16 spin-polarized fermions on Haldane's sphere at 2l = 19 with dipolar repulsion

N = 16 spin-polarized fermions share the 20 orbitals of one Landau level on a sphere, a finite shell with l = 19/2. That is one flux quantum below the value 2l = (5/4) N of the conjugate Laughlin ν = 4/5 state. With n_m the number of pairs of angular momentum 2l − m (m odd), and Haldane's pseudopotentials V_m as coefficients,
H = 2.5123 n₁ + 0.3408 n₃ + 0.1625 n₅ + 0.105 n₇ + 0.0784 n₉ + 0.0639 n₁₁ + 0.0553 n₁₃ + 0.0502 n₁₅ + 0.0473 n₁₇ + 0.0462 n₁₉.
These are the rounded values for 10/r³ in the n = 0 Landau level, with r the chord in magnetic lengths ℓ and radius √(19/2). There is no neutralizing background. Bound the ground-state energy E.

Bounds are rounded outwards (lower ones down, upper ones up), and the certificate's constant down. Gaps come from the printed numbers, and the shares of the excess are rounded to sum to 100%.

The 10 numbers n_m ≥ 0 sum to 120. Spread evenly over the pair states they give 73.090, the mean energy of all 4,845 states. The occupations 01111111100111111110 of the L_z orbitals give E ≤ 70.458. An unrestricted determinant (0.1 s) gives E ≤ 70.113. The best vector in 177 occupation states (60 ms) gives E ≤ 70.018. Gaps to the best upper bound are given as shares of the 3.072 gained below that mean.

Minimizing ⟨H⟩ over mean n_m, under conditions that every state obeys, bounds E from below. The rank-k density multipole has the square G_k = 16 + 2 Σ R_k(m) n_m ≥ 0, where the 6j symbol in R_k(m) = 20(−1)^m{19/2 19/2 19−m; 19/2 19/2 k} makes it a polynomial in x = (19 − m)(20 − m)/199.5 − 1: R₁ = x, R₂ = (399 x² + 2 x − 133)/264. The four holes form h_m = n_m − (3/5) w_m ≥ 0 pairs in a channel of w_m states, so n₁ ≥ 111/5, n₃ ≥ 99/5, n₅ ≥ 87/5 and so on.
With G₁ alone, the minimum 16.458 has n₅ = 604/9 and n₇ = 476/9, where R₁ ≈ 0.053, −0.218 and G₁ = 0. Dually, with rounded multipliers, every V_m ≥ 0.1513 + 0.2124 R₁, and Σ R_k n_m ≥ −8, so E ≥ 120·0.1513 − 8·0.2124 ≥ 16.456.
With G₁ and G₂ alone, the minimum 25.003 has n₃ ≈ 49.21, n₅ ≈ 42.66 and n₁₉ ≈ 28.13, where R₂ ≈ −0.301, −0.499, 1.000 and G₁ = G₂ = 0. Dually, again with rounded multipliers, every V_m ≥ 0.2520 + 0.4307 R₁ + 0.2248 R₂, so E ≥ 120·0.2520 − 8·0.6555 ≥ 24.996.
With G₁, …, G₃ alone, the minimum 47.494 has n₁ ≈ 10.06, n₃ ≈ 54.80, n₉ = 61/87 and n₁₁ ≈ 54.43, where R₃ ≈ −0.144, −0.439, 0.453, 0.316 and G₁ = G₂ = G₃ = 0.
With G₁, …, G₄ alone, the minimum 57.955 has n₁ ≈ 15.64, n₃ ≈ 41.15, n₇ ≈ 1.42, n₉ ≈ 50.74 and n₁₉ ≈ 11.05, where R₄ ≈ −0.403, −0.084, 0.230, −0.189, 1.000 and G₁ = G₂ = G₃ = G₄ = 0.
Each row gives the bound, and the multipole that its minimum violates most, both from unrounded n_m.
conditions | E ≥ | gap | worst multipole | time
G_k, k ≤ 1 | 16.458 | 1743% | G₂ = −97 | <1 ms
G_k, k ≤ 2 | 25.003 | 1465% | G₃ = −91 | <1 ms
G_k, k ≤ 3 | 47.494 | 733% | G₄ = −49 | <1 ms
G_k, k ≤ 4 | 57.955 | 393% | G₁₁ = −50 | 1 ms
G_k, k ≤ 5 | 59.874 | 330% | G₈ = −35 | 1 ms
G_k, k ≤ 6 | 59.874 | 330% | G₈ = −35 | 2 ms
G_k, k ≤ 8 | 60.013 | 326% | G₉ = −38 | 2 ms
G_k, k ≤ 10 | 61.929 | 263% | G₁₁ = −7.8 | 3 ms
G_k, k ≤ 12 | 62.723 | 237% | all ≥ 0 | 3 ms
all G_k, holes | 69.985 | 1.1% | all ≥ 0 | 5 ms

A rounded certificate for the full linear program subtracts
0.05768 G₁ + 2.29974 h₁ + 0.16872 h₃ + 0.02627 h₅ + 0.00747 h₁₁ + 0.01622 h₁₃ + 0.02384 h₁₅ + 0.02904 h₁₇ + 0.03141 h₁₉
from H, leaving the constant 54.366514 and pair energies ≥ 0.130150. So E ≥ 120·0.130150 + 54.366514 ≥ 69.984. The best trial state's excess of 0.034 over that sits, by unrounded values, in h₅ (56%), h₁₁ (15%), G₁ (10%), h₁₃ (10%) and h₁₅ (4%), with the other 5% in smaller terms. The unrounded certificate, which isn't printed, proves the stronger 69.985.

For cubic O, O†O + OO† has no three-body part, so it constrains the n_m too. Its positivity for O = a†a†a† (T1: 24 blocks up to 3×3, 50 ms) leaves the bound as it is. Adding O = a†a†a (T2: 28 blocks up to 10×10, 0.1 s) gives 70.001 (gap 0.55%). In all, 70.001 ≤ E ≤ 70.018, with the lower bound from the run with T2, whose own certificate isn't printed.

The mean n_m at each optimum, and the structure factor from all the unrounded n_m (uncertified):
m | x | spread evenly | linear program | + T1, T2 | best trial
1 | 0.71 | 23.37 | 22.20 | 22.20 | 22.20
3 | 0.36 | 20.84 | 19.80 | 19.80 | 19.80
5 | 0.05 | 18.32 | 17.40 | 17.61 | 18.10
7 | −0.22 | 15.79 | 18.00 | 18.59 | 17.59
9 | −0.45 | 13.26 | 15.60 | 13.79 | 14.37
11 | −0.64 | 10.74 | 10.20 | 10.92 | 10.87
13 | −0.79 | 8.21 | 7.80 | 8.05 | 8.00
15 | −0.90 | 5.68 | 5.40 | 5.44 | 5.46
17 | −0.97 | 3.16 | 3.00 | 3.00 | 3.02
19 | −1.00 | 0.63 | 0.60 | 0.60 | 0.60
G_k/16 for k = 1, …, 12, linear program: 0, 0.01, 0.53, 0.27, 0.05, 0.33, 0.35, 0.16, 0.22, 0.29, 0.25, 0.29.
+ T1, T2: 0.00, 0.04, 0.47, 0.29, 0.11, 0.24, 0.35, 0.26, 0.15, 0.24, 0.34, 0.30.
Best trial: 0.004, 0.05, 0.46, 0.27, 0.14, 0.26, 0.30, 0.24, 0.22, 0.26, 0.28, 0.26.

Adding ⟨H⟩ ≤ 70.018 and extremizing each quantity proves that every ground state has 22.20 ≤ ⟨n₁⟩ ≤ 22.21, 19.80 ≤ ⟨n₃⟩ ≤ 19.95, 6.09 ≤ ⟨G₃⟩ ≤ 7.88 and G₁ ≤ 0.172. As L(L + 1) = 99.75 G₁, its angular momentum is L ≤ 3, out of a possible 32.